Bounds on LiH₆⁷⁺ (centred octahedron, R = 1.5 bohr) carried over from other molecules

Two electrons move in the continuum around fixed nuclei: Li and H(2) are the poles of a regular octahedron and H(3), H(4), H(5) and H(6) go round its equator, all at a distance R from H(1) at its centre, where R = 1.5. In atomic units Ĥ = h₁ + h₂ + 1/r₁₂, with h = −∇²/2 − 1/r_H(1) − 3/r_Li − 1/r_H(2) − 1/r_H(3) − 1/r_H(4) − 1/r_H(5) − 1/r_H(6). Energies omit the nuclear repulsion, 5·1/1.5 + 3/1.5 + 8·1/2.1213 + 4·3/2.1213 + 2·1/3 + 3/3 ≈ 16.428. The point group is C4v, with H(1) at (0, 0, −0.33), Li at (0, 0, 1.17), H(2) at (0, 0, −1.83) and H(3) at (1.50, 0, −0.33) and the others placed by symmetry. How well do certified results for other charges and sizes bound the energy E of its lowest singlet and triplet, with no new integral?

Bounds are rounded outwards (lower ones down, upper ones up), with L/κ and its weighted sum rounded down and the cost of missing charge up. Percentages come from the printed numbers.

Let another molecule have the certified lower bound L, and fit on some of these centres when enlarged κ times. Scaling gives κT − ΣZ/r + 1/r₁₂ ≥ L/κ with its charges Z, where T is the kinetic energy. Averaging over equivalent placings shares those charges out. From a library of solved molecules of comparable charge and size, a linear program picks some, with weights w that use no more repulsion than Ĥ has (Σw ≤ 1), and leave a share t = 1 − Σwκ ≥ 0 of T. If charges totalling z are missing once w is rounded down, they and tT are bounded like a hydrogenic atom, which costs z²/t for singlets and 5z²/(8t) for triplets. Then E is at least Σ wL/κ less that cost. Each row names a molecule, its charges and the centres that it is put on, and κ is the first two centres' distance here over that in the molecule (rounded up if irrational).

singlets of diatomics | L | κ | Z at H(1) | Z at Li | Z at H(2) | Z at H(3) | L/κ | w
Li₂⁴⁺ (3, 3) on H(3), H(4) | −10.670 | 2.12132/3 ≈ 0.70711 | 0 | 0 | 0 | 1.5 | −15.090 | 0.127
Be₂⁶⁺ (4, 4) on Li, H(3) | −18.805 | 2.12132/2.5 ≈ 0.84853 | 0 | 4 | 0 | 1 | −22.162 | 0.633
Be₂⁶⁺ (4, 4) on H(3), H(4) | −18.805 | 2.12132/2.5 ≈ 0.84853 | 0 | 0 | 0 | 2 | −22.162 | 0.029
N₂¹²⁺ (7, 7) on Li, H(2) | −57.682 | 3/1.5 = 2 | 0 | 7 | 7 | 0 | −28.841 | 0.066
N₂¹²⁺ (7, 7) on H(1), H(2) | −62.137 | 1.5/1 = 1.5 | 7 | 0 | 7 | 0 | −41.425 | 0.076
N₂¹²⁺ (7, 7) on H(1), H(3) | −62.137 | 1.5/1 = 1.5 | 7 | 0 | 0 | 1.75 | −41.425 | 0.066
weighted sum |  | 0.99652983 | 0.994 | 2.994 | 0.994 | 0.997 | −24.3736 | 0.997

With z = 0.006 + 0.006 + 0.006 + 4·0.003 and t = 0.00347017, E ≥ −24.3736 − 0.2594 = −24.6330.

singlets of up to six centres | L | κ | Z at H(1) | Z at Li | Z at H(2) | Z at H(3) | L/κ | w
B₃¹³⁺ (5, 5, 5) on Li, H(1), H(3) | −43.979 | 1.5/1 = 1.5 | 5 | 5 | 0 | 1.25 | −29.320 | 0.078
B₃¹³⁺ (5, 5, 5) on H(3), Li, H(5) | −43.979 | 2.12132/1 ≈ 2.12133 | 0 | 5 | 0 | 2.5 | −20.732 | 0.119
HeH₅⁵⁺ (2, 1, 1, 1, 1, 1) on Li, H(2), H(3), H(4), H(5), H(6) | −6.186 | 3/4.242641 ≈ 0.70711 | 0 | 2 | 1 | 1 | −8.749 | 0.601
BeLiHe⁷⁺ (4, 3, 2) on Li, H(1), H(2) | −19.174 | 1.5/1.5 = 1 | 3 | 4 | 2 | 0 | −19.174 | 0.195
Be₂Li⁹⁺ (4, 3, 4) on Li, H(1), H(2) | −23.817 | 1.5/1.25 = 1.2 | 3 | 4 | 4 | 0 | −19.848 | 0.001
C₂¹⁰⁺ (6, 6) on H(1), Li | −50.861 | 1.5/0.8 = 1.875 | 6 | 6 | 0 | 0 | −27.126 | 0.002
weighted sum |  | 0.99436138 | 0.99 | 2.983 | 0.995 | 0.996 | −13.8253 | 0.996

With z = 0.01 + 0.017 + 0.005 + 4·0.004 and t = 0.00563862, E ≥ −13.8253 − 0.4087 = −14.2340.

singlets of up to seven centres | L | κ | Z at H(1) | Z at Li | Z at H(2) | Z at H(3) | L/κ | w
B₃¹³⁺ (5, 5, 5) on Li, H(1), H(3) | −43.979 | 1.5/1 = 1.5 | 5 | 5 | 0 | 1.25 | −29.320 | 0.105
HeH₅⁵⁺ (2, 1, 1, 1, 1, 1) on Li, H(2), H(3), H(4), H(5), H(6) | −6.186 | 3/4.242641 ≈ 0.70711 | 0 | 2 | 1 | 1 | −8.749 | 0.473
BeH₆⁸⁺ (1, 4, 1, 1, 1, 1, 1) on H(1), Li, H(2), H(3), H(4), H(5), H(6) | −19.469 | 1.5/1.5 = 1 | 1 | 4 | 1 | 1 | −19.469 | 0.08
BeH₆⁸⁺ (1, 4, 1, 1, 1, 1, 1) on H(1), Li, H(2), H(3), H(4), H(5), H(6) | −22.529 | 1.5/1 = 1.5 | 1 | 4 | 1 | 1 | −15.020 | 0.235
BeLiHe⁷⁺ (4, 3, 2) on Li, H(1), H(2) | −19.174 | 1.5/1.5 = 1 | 3 | 4 | 2 | 0 | −19.174 | 0.026
He₄H⁷⁺ (1, 2, 2, 2, 2) on H(1), Li, H(3), H(2), H(5) | −7.796 | 1.5/2.5 = 0.6 | 1 | 2 | 2 | 1 | −12.994 | 0.078
weighted sum |  | 0.99726303 | 0.996 | 2.991 | 0.996 | 0.99725 | −13.8162 | 0.997

With z = 0.004 + 0.009 + 0.004 + 4·0.00275 and t = 0.00273697, E ≥ −13.8162 − 0.2865 = −14.1027. From above, the library's best singlet trial function for this shape, that of BeH₆⁸⁺ (1, 4, 1, 1, 1, 1, 1) on H(1), Li, H(2), H(3), H(4), H(5), H(6), with κ = 1.5, has T ≤ 13.093, 1/r₁₂ ≤ 2.100 and Σ1/r ≥ 2.204 at H(1), 7.136 at Li, 1.054 at H(2) and 1.478 at H(3)/H(4)/H(5)/H(6), so E ≤ 13.093/1.5² + (2.100 − 2.204 − 3·7.136 − 1.054 − 4·1.478)/1.5 ≤ −13.166.

triplets of diatomics | L | κ | Z at H(1) | Z at Li | Z at H(2) | Z at H(3) | L/κ | w
Be₂⁶⁺ (4, 4) on Li, H(3) | −18.805 | 2.12132/2.5 ≈ 0.84853 | 0 | 4 | 0 | 1 | −22.162 | 0.708
Be₂⁶⁺ (4, 4) on H(3), H(4) | −18.805 | 2.12132/2.5 ≈ 0.84853 | 0 | 0 | 0 | 2 | −22.162 | 0.029
B₂⁸⁺ (5, 5) on H(3), H(4) | −29.508 | 2.12132/2 ≈ 1.06067 | 0 | 0 | 0 | 2.5 | −27.821 | 0.017
CB⁹⁺ (6, 5) on H(1), H(2) | −38.546 | 1.5/1.25 = 1.2 | 6 | 0 | 5 | 0 | −32.122 | 0.166
N₂¹²⁺ (7, 7) on Li, H(2) | −57.681 | 3/1.5 = 2 | 0 | 7 | 7 | 0 | −28.841 | 0.023
N₂¹²⁺ (7, 7) on H(3), H(5) | −57.681 | 3/1.5 = 2 | 0 | 0 | 0 | 3.5 | −28.841 | 0.053
weighted sum |  | 0.994598 | 0.996 | 2.993 | 0.991 | 0.994 | −24.3306 | 0.996

With z = 0.004 + 0.007 + 0.009 + 4·0.006 and t = 0.005402, E ≥ −24.3306 − 0.2240 = −24.5546.

triplets of up to six centres | L | κ | Z at H(1) | Z at Li | Z at H(2) | Z at H(3) | L/κ | w
B₃¹³⁺ (5, 5, 5) on Li, H(1), H(3) | −43.022 | 1.5/1 = 1.5 | 5 | 5 | 0 | 1.25 | −28.682 | 0.104
HeH₅⁵⁺ (2, 1, 1, 1, 1, 1) on Li, H(2), H(3), H(4), H(5), H(6) | −5.946 | 3/4.242641 ≈ 0.70711 | 0 | 2 | 1 | 1 | −8.409 | 0.426
He₄H₂⁸⁺ (2, 2, 2, 1, 2, 1) on Li, H(2), H(3), H(4), H(5), H(6) | −9.934 | 3/3.535534 ≈ 0.84853 | 0 | 2 | 2 | 1.5 | −11.708 | 0.162
LiH₅⁶⁺ (3, 1, 1, 1, 1, 1) on Li, H(2), H(3), H(4), H(5), H(6) | −8.849 | 3/4.242641 ≈ 0.70711 | 0 | 3 | 1 | 1 | −12.515 | 0.15
NBe⁹⁺ (7, 4) on Li, H(1) | −48.038 | 1.5/0.6 = 2.5 | 4 | 7 | 0 | 0 | −19.216 | 0.107
He₄H⁷⁺ (1, 2, 2, 2, 2) on H(1), Li, H(3), H(2), H(5) | −7.764 | 1.5/2.5 = 0.6 | 1 | 2 | 2 | 1 | −12.940 | 0.049
weighted sum |  | 0.99765722 | 0.997 | 2.993 | 0.998 | 0.998 | −13.0293 | 0.998

With z = 0.003 + 0.007 + 0.002 + 4·0.002 and t = 0.00234278, E ≥ −13.0293 − 0.1068 = −13.1361.

triplets of up to seven centres | L | κ | Z at H(1) | Z at Li | Z at H(2) | Z at H(3) | L/κ | w
H₇⁵⁺ (1, 1, 1, 1, 1, 1, 1) on H(1), Li, H(2), H(3), H(4), H(5), H(6) | −4.201 | 1.5/3 = 0.5 | 1 | 1 | 1 | 1 | −8.402 | 1/3
BeH₆⁸⁺ (1, 4, 1, 1, 1, 1, 1) on H(1), Li, H(2), H(3), H(4), H(5), H(6) | −16.384 | 1.5/1.5 = 1 | 1 | 4 | 1 | 1 | −16.384 | 1/3
BeH₆⁸⁺ (1, 4, 1, 1, 1, 1, 1) on H(1), Li, H(2), H(3), H(4), H(5), H(6) | −19.609 | 1.5/1 = 1.5 | 1 | 4 | 1 | 1 | −13.073 | 1/3
weighted sum |  | 1 | 1 | 3 | 1 | 1 | −12.6197 | 1

No charge is missing, so E ≥ −12.6197. From above, the library's best triplet trial function for this shape, that of BeH₆⁸⁺ (1, 4, 1, 1, 1, 1, 1) on H(1), Li, H(2), H(3), H(4), H(5), H(6), with κ = 1.5, has T ≤ 10.612, 1/r₁₂ ≤ 0.862 and Σ1/r ≥ 2.817 at H(1), 4.992 at Li, 1.491 at H(2) and 1.698 at H(3)/H(4)/H(5)/H(6), so E ≤ 10.612/1.5² + (0.862 − 2.817 − 3·4.992 − 1.491 − 4·1.698)/1.5 ≤ −12.092.

Solving this system directly shows the losses. In brackets is each bound's distance from the direct upper bound, relative to the ionization energy (the ion's ground energy, from a separate trial function, less this level's upper bound: −7.434 + 13.241 = 5.807 for ¹A₁, −7.434 + 12.196 = 4.762 for ³A₁):

spin | direct enclosure | direct, without electron repulsion | carried lower bounds | carried upper bound
singlet | [−13.241372, −13.241013] | −14.874 (28%) | −24.6330 (196%), −14.2340 (17%), −14.1027 (15%) | −13.166 (1.3%)
triplet | [−12.196643, −12.196068] | −12.819 (13%) | −24.5546 (260%), −13.1361 (20%), −12.6197 (8.9%) | −12.092 (2.2%)

The carried bounds alone put the triplet at least 0.5463 above the singlet.